4-state Potts model on the hcp lattice, with J₁, J₁′, J₂ and J₄

The infinite hcp lattice consists of the integer points (x, y, z) with x − y ≡ 0 mod 3 for even z and x − y ≡ 1 mod 3 for odd z, with metric R² = x² + xy + y² + 2z². Each site has one of 4 colours s, and H = Σ J δ(sᵢ, sⱼ), counting each pair once, with couplings labelled by symmetry class.

class | R² | example | pairs per site
1 | 3 | (0,0,0) to (1,1,0), Δz = 0 | 3
1′ | 3 | (0,0,0) to (1,0,1), Δz = ±1 | 3
2 | 6 | (0,0,0) to (0,2,1) | 3
4 | 9 | (0,0,0) to (2,1,1), Δz = ±1 | 6

Bound the ground-state energy per site, E₀, for (J₁, J₁′, J₂, J₄) = (4, 1, 1, −1), (10, 4, 3, −1), (8, 7, 2, −2), (5, −2, 1, 1), (8, 1, 3, 1) and (3, 2, 2, 1).

With spatial averages P = ⟨δ(sᵢ, sⱼ)⟩, the energy per site is E = 3J₁P₁ + 3J₁′P₁′ + 3J₂P₂ + 6J₄P₄. An inequality that holds in every state of a small cluster can be averaged over all the cluster's symmetry images. That makes it a linear constraint on these moments in any configuration, periodic or not. Below, a, b, c, … are the values on a cluster's sites, in order, and brackets give the classes of their pairs. Each step adds a constraint that the last optimum violates, and minimizes E again. The steps were picked from a wider search, with the final certificate known.

For (4, 1, 1, −1), E = 12P₁ + 3P₁′ + 3P₂ − 6P₄. Term by term, E ≥ −6 at the moments (P₁, P₁′, P₂, P₄) = (0, 0, 0, 1).
On the triangle a (0,0,0), b (−1,2,0), c (2,1,1) [ab in class 1; ac, bc in 4], weights 1, 1, −1 give ⟨Σ N²⟩ = 3 + 2P₁ − 4P₄ ≥ 1, or L₁ = 1 + P₁ − 2P₄ ≥ 0. Here N is the total weight of the sites of one colour, and 4 integers with a given sum have the least Σ N² when as equal as possible. It was −1 at the last optimum; now linear programming gives E ≥ −3 at (0, 0, 0, 1/2).
On the 5-site cluster a (0,0,0), b (1,1,0), c (−1,2,0), d (1,0,1), e (0,2,1) [ab, ac, bc, de in 1; ad, bd, be, ce in 1′; ae, cd in 2], unit weights give ⟨Σ N²⟩ = 5 + 8P₁ + 8P₁′ + 4P₂ ≥ 4+1+1+1, or L₂ = −1 + 4P₁ + 4P₁′ + 2P₂ ≥ 0. It was −1; now E ≥ −9/4 at (0, 1/4, 0, 1/2).
On the tetrahedron a (0,0,0), b (1,1,0), c (−1,2,0), d (0,−1,1) [ab, ac, bc in 1; ad in 1′; bd, cd in 4], weights 1, 1, 1, −1 give ⟨Σ N²⟩ = 4 + 6P₁ − 2P₁′ − 4P₄ ≥ 1+1, or L₃ = 1 + 3P₁ − P₁′ − 2P₄ ≥ 0. It was −1/4; now E ≥ −7/4 at (1/12, 1/6, 0, 13/24).
On the regular octahedron a (0,0,0), b (1,1,0), c (−1,2,0), d (1,0,1), e (−1,1,1), f (0,2,1) [ab, ac, bc, de, df, ef in 1; ad, ae, bd, bf, ce, cf in 1′; af, be, cd in 2], unit weights give ⟨Σ N²⟩ = 6 + 12P₁ + 12P₁′ + 6P₂ ≥ 4+4+1+1, or L₄ = −2 + 6P₁ + 6P₁′ + 3P₂ ≥ 0. It was −1/2; now E ≥ −4/3 at (1/9, 2/9, 0, 5/9).
The certificate is E + 4/3 = L₁ + 2L₃ + (5/6)L₄ + (1/2)P₂, in which no term is negative. From above, a search of periodic cells suggests colour 1 where 4x − y ≡ 0, 7 mod 18; colour 2 for 4, 15; colour 3 for 3, 9, 10, 16; otherwise colour 4 (12-site cell). Per cell 4 of 36, 8 of 36, 0 of 36 and 40 of 72 pairs are alike, which matches the optimum, so E₀ = −4/3.
Relative to the ordering energy (a uniformly random configuration’s energy minus this one’s), 3 + 4/3 = 13/3, the gap went 108%, 38%, 21%, 9.6%, 0, and dropping one constraint reopens it to 15% (L₁), 15% (L₃) or 9.6% (L₄). For general couplings the multipliers are J₁′ − J₁ − 4J₄ on L₁, J₁ − J₁′ + J₄ on L₃, (J₁ + 2J₁′ + J₄)/6 on L₄ and (6J₂ − J₁ − 2J₁′ − J₄)/2 on P₂. Varying J₂ alone, the proof holds for J₂ ≥ 5/6.

For (10, 4, 3, −1), E = 30P₁ + 12P₁′ + 9P₂ − 6P₄. With L₁ to L₄, E ≥ 2 at (0, 1/3, 0, 1/3).
The certificate is E − 2 = 3L₃ + (5/2)L₄ + 6P₁ + (3/2)P₂. Take colour 1 at (0,0,0), (1,0,1); colour 2 at (1,1,0), (2,1,1); colour 3 at (3,0,0), (1,3,1); otherwise colour 4, with periods (0,0,2), (2,2,0), (−2,4,0) (8-site cell). Per cell 0 of 24, 8 of 24, 0 of 24 and 16 of 48 pairs are alike, which matches the optimum, so E₀ = 2.
Relative to the ordering energy, 45/4 − 2 = 37/4, dropping one constraint reopens the gap to 11% (L₃) or 14% (L₄). For general couplings the multipliers are −3J₄ on L₃, (J₁′ − J₄)/2 on L₄, 3J₁ − 3J₁′ + 12J₄ on P₁ and (6J₂ + 3J₄ − 3J₁′)/2 on P₂. Varying J₁′ alone, the proof holds for −1 ≤ J₁′ ≤ 5.

For (8, 7, 2, −2), E = 24P₁ + 21P₁′ + 6P₂ − 12P₄. With L₁ to L₄, E ≥ −2 at (0, 0, 2/3, 1/2).
On (0,0,0), (2,1,1), (0,2,1) [bc in 1; ac in 2; ab in 4], weights −1, 1, 1 give ⟨Σ N²⟩ = 3 + 2P₁ − 2P₂ − 2P₄ ≥ 1, or L₅ = 1 + P₁ − P₂ − P₄ ≥ 0. It was −1/6; now E ≥ −8/5 at (1/15, 0, 8/15, 8/15).
On a (2,−1,0), b (0,0,0), c (1,1,0), d (2,1,1), e (0,2,1) [ab, ac, bc, de in 1; cd, ce in 1′; ad, be in 2; ae, bd in 4], weights −1, −1, 1, 1, 1 give ⟨Σ N²⟩ = 5 + 4P₁′ − 4P₂ − 4P₄ ≥ 1, or L₆ = 1 + P₁′ − P₂ − P₄ ≥ 0. It was −1/15; now E ≥ −13/9 at (1/27, 1/27, 14/27, 14/27).
On the tetrahedron a (0,0,0), b (0,3,0), c (1,0,1), d (−1,1,1) [cd in 1; ac, ad in 1′; bc, bd in 4; ab in a further class 4′, with R² = 9], weights 1, −1, 1, 1 give ⟨Σ N²⟩ = 4 + 2P₁ + 4P₁′ − 4P₄ − 2P₄′ ≥ 1+1, or 1 + P₁ + 2P₁′ − 2P₄ − P₄′ ≥ 0. On the tetrahedron a (2,−1,0), b (0,0,0), c (3,0,0), d (0,2,1) [ab, ac in 1; bd in 2; ad, cd in 4; bc in 4′], weights 1, 1, 1, −1 give ⟨Σ N²⟩ = 4 + 4P₁ − 2P₂ − 4P₄ + 2P₄′ ≥ 1+1, or 1 + 2P₁ − P₂ − 2P₄ + P₄′ ≥ 0. Adding these two cancels P₄′ and leaves L₇ = 2 + 3P₁ + 2P₁′ − P₂ − 4P₄ ≥ 0. It was −11/27; now E ≥ −2/3 at (2/9, 0, 2/9, 11/18).
The certificate is E + 2/3 = 2L₁ + (8/3)L₄ + 2L₇ + P₁′. Take colour 1 where 4x − y ≡ 0, 7 mod 18; colour 2 for 9, 16; colour 3 for 1, 3, 10, 12; otherwise colour 4 (12-site cell). Per cell 8 of 36, 0 of 36, 8 of 36 and 44 of 72 pairs are alike, which matches the optimum, so E₀ = −2/3.
Relative to the ordering energy, 39/4 + 2/3 = 125/12, the gap went 13%, 9.0%, 7.5%, 0, and dropping one constraint reopens it to 3.2% (L₁), 13% (L₄) or 7.5% (L₇). As P₄ = 11/18 − (5/6)L₁ + (1/18)L₄ + (1/6)L₇ − (2/3)P₁′, any configuration within ε of E₀ has 11/18 − (2/3)ε ≤ P₄ ≤ 11/18 + (1/12)ε.

For (5, −2, 1, 1), E = 15P₁ − 6P₁′ + 3P₂ + 6P₄. With L₁ to L₇, E ≥ −6 at (0, 1, 0, 0).
On (0,0,0), (1,1,0), (1,0,1) [ab in 1; ac, bc in 1′], weights 1, 1, −1 give ⟨Σ N²⟩ = 3 + 2P₁ − 4P₁′ ≥ 1, or L₈ = 1 + P₁ − 2P₁′ ≥ 0. It was −1; now E ≥ −3 at (0, 1/2, 0, 0).
On the regular tetrahedron a (2,−1,0), b (0,0,0), c (1,1,0), d (1,0,1) [ab, ac, bc in 1; ad, bd, cd in 1′], weights 1, 1, 1, −1 give ⟨Σ N²⟩ = 4 + 6P₁ − 6P₁′ ≥ 1+1, or L₉ = 1 + 3P₁ − 3P₁′ ≥ 0. It was −1/2; now E ≥ −2 at (0, 1/3, 0, 0).
On the sites of L₆, unit weights give ⟨Σ N²⟩ = 5 + 8P₁ + 4P₁′ + 4P₂ + 4P₄ ≥ 4+1+1+1, or L₁₀ = −1 + 4P₁ + 2P₁′ + 2P₂ + 2P₄ ≥ 0. It was −1/3; now E ≥ −3/2 at (0, 1/3, 1/6, 0).
On the tetrahedron a (0,0,0), b (0,3,0), c (1,0,1), d (−1,1,1) [cd in 1; ac, ad in 1′; bc, bd in 4; ab in 4′], weights −1, 1, 1, 1 give ⟨Σ N²⟩ = 4 + 2P₁ − 4P₁′ + 4P₄ − 2P₄′ ≥ 1+1, or 1 + P₁ − 2P₁′ + 2P₄ − P₄′ ≥ 0. On a (0,0,0), b (1,1,0), c (−1,2,0), d (0,3,0), e (1,0,1), f (2,1,1) [ab, ac, bc, bd, cd, ef in 1; ae, be, bf in 1′; ce, df in 2; af, cf, de in 4; ad in 4′], unit weights give ⟨Σ N²⟩ = 6 + 12P₁ + 6P₁′ + 4P₂ + 6P₄ + 2P₄′ ≥ 4+4+1+1, or −2 + 6P₁ + 3P₁′ + 2P₂ + 3P₄ + P₄′ ≥ 0. Adding these two cancels P₄′ and leaves L₁₁ = −1 + 7P₁ + P₁′ + 2P₂ + 5P₄ ≥ 0. It was −1/3; now E ≥ −5/4 at (1/12, 5/12, 0, 0).
On the octahedron a (2,−1,0), b (0,0,0), c (1,1,0), d (1,0,1), e (2,1,1), f (0,2,1), with [ab] for δ(a, b), add these lines, whose means follow the arrows:
  2([ac] + [bc] + [de] + [df]) + [ab] + [ef] → 10P₁
  −([ad] + [bd] + [ce] + [cf]) − 3[cd] → −7P₁′
  [ae] + [bf] → 2P₂
  [af] + [be] → 2P₄
Over 4⁶ states the least sum is −2, so L₁₂ = 2 + 10P₁ − 7P₁′ + 2P₂ + 2P₄ ≥ 0. It was −1/12; now E ≥ −6/5 at (1/15, 2/5, 1/15, 0).
The certificate is E + 6/5 = (9/10)L₉ + (9/10)L₁₁ + (3/5)L₁₂ + (3/10)P₄. Take colour 1 where y ≡ 0 mod 4; colour 2 for 3; colour 3 for 2; otherwise colour 4 (8-site cell). Per cell 0 of 24, 8 of 24, 8 of 24 and 0 of 48 pairs are alike, and the moments are (0, 1/3, 1/3, 0), so −6/5 ≤ E₀ ≤ −1. The gap, (3/5)·(1/3) = 1/5, comes from L₁₂ = 1/3. The search did not close it.
Relative to the ordering energy, 9/2 + 1 = 11/2, the gap went 91%, 36%, 18%, 9.1%, 4.5%, 3.6%, and dropping one constraint widens it to 5.7% (L₉), 9.1% (L₁₁) or 4.5% (L₁₂). The simpler choice of colour 1 where 2x + 2y + z ≡ 0 mod 4; colour 2 for 2; colour 3 for 1; otherwise colour 4 (4-site cell) has moments (1/3, 0, 0, 0), so the certificate's nonzero terms are L₉ = 2, L₁₁ = 4/3 and L₁₂ = 16/3, and it lies (9/10)·2 + (9/10)·(4/3) + (3/5)·(16/3) = 31/5 above the lower bound.

For (8, 1, 3, 1), E = 24P₁ + 3P₁′ + 9P₂ + 6P₄. With L₁ to L₁₂, E ≥ 2 at (0, 1/3, 0, 1/6).
The certificate is E − 2 = L₉ + 3L₁₀ + 9P₁ + 3P₂. Take colour 1 where x + y + 4z ≡ 0, 3 mod 8; colour 2 for 2, 5; colour 3 for 1, 6; otherwise colour 4 (16-site cell). Per cell 0 of 48, 16 of 48, 0 of 48 and 16 of 96 pairs are alike, which matches the optimum, so E₀ = 2.
Relative to the ordering energy, 21/2 − 2 = 17/2, dropping one constraint reopens the gap to 1.6% (L₁₀). Dropping just L₉ costs nothing. As P₁′ = 1/3 − (1/3)L₉ + P₁, any configuration within ε of E₀ has 1/3 − (1/3)ε ≤ P₁′ ≤ 1/3 + (1/9)ε.

For (3, 2, 2, 1), E = 9P₁ + 6P₁′ + 6P₂ + 6P₄. With L₁ to L₁₂, E ≥ 5/2 at (1/6, 1/6, 0, 0).
On a (0,0,0), b (1,1,0), c (−1,2,0), d (1,0,1), e (2,1,1), f (0,2,1) [ab, ac, bc, de, df, ef in 1; ad, bd, be, bf, cf in 1′; af, cd in 2; ae, ce in 4], unit weights give ⟨Σ N²⟩ = 6 + 12P₁ + 10P₁′ + 4P₂ + 4P₄ ≥ 4+4+1+1, or L₁₃ = −2 + 6P₁ + 5P₁′ + 2P₂ + 2P₄ ≥ 0. It was −1/6; now E ≥ 21/8 at (1/8, 1/4, 0, 0).
On (0,0,0), (3,0,0), (1,3,1) [bc in 4; ab in 4′; ac in a further class 7, with R² = 15], weights −1, 1, 1 give ⟨Σ N²⟩ = 3 + 2P₄ − 2P₄′ − 2P₇ ≥ 1, or 1 + P₄ − P₄′ − P₇ ≥ 0. On a (2,−1,0), b (0,0,0), c (3,0,0), d (1,0,1), e (2,1,1), f (0,2,1) [ab, ac, de, df, ef in 1; ad, bd, ce in 1′; ae, bf, cd in 2; af, be, cf in 4; bc in 4′], unit weights give ⟨Σ N²⟩ = 6 + 10P₁ + 6P₁′ + 6P₂ + 6P₄ + 2P₄′ ≥ 4+4+1+1, or −2 + 5P₁ + 3P₁′ + 3P₂ + 3P₄ + P₄′ ≥ 0. On the octahedron a (1,1,0), b (2,2,0), c (0,3,0), d (1,0,1), e (−1,1,1), f (0,2,1) [ab, ac, bc, de, df, ef in 1; ad, af, cf in 1′; ae, bf in 2; bd, cd, ce in 4; be in 7], unit weights give ⟨Σ N²⟩ = 6 + 12P₁ + 6P₁′ + 4P₂ + 6P₄ + 2P₇ ≥ 4+4+1+1, or −2 + 6P₁ + 3P₁′ + 2P₂ + 3P₄ + P₇ ≥ 0. Adding these three cancels P₄′ and P₇ and leaves L₁₄ = −3 + 11P₁ + 6P₁′ + 5P₂ + 7P₄ ≥ 0. It was −1/8; now E ≥ 51/19 at (3/19, 4/19, 0, 0).
The certificate is E − 51/19 = (12/19)L₁₃ + (9/19)L₁₄ + (45/19)P₂ + (27/19)P₄. Take colour 1 where 2x + 2y + z ≡ 0 mod 4; colour 2 for 2; colour 3 for 1; otherwise colour 4 (4-site cell). Per cell 4 of 12, 0 of 12, 0 of 12 and 0 of 24 pairs are alike, and the moments are (1/3, 0, 0, 0), so 51/19 ≤ E₀ ≤ 3. The gap, (9/19)·(2/3) = 6/19, comes from L₁₄ = 2/3. The search did not close it.
Relative to the ordering energy, 27/4 − 3 = 15/4, the gap went 13%, 10%, 8.4%, and dropping one constraint widens it to 11% (L₁₃) or 10% (L₁₄). The simpler choice of colour 1 where z ≡ 0 mod 2; otherwise colour 2 (2-site cell) has moments (1, 0, 0, 0), so the certificate's nonzero terms are L₁₃ = 4 and L₁₄ = 8, and it lies (12/19)·4 + (9/19)·8 = 120/19 above the lower bound.

The searches whose results were kept took 0.4 s.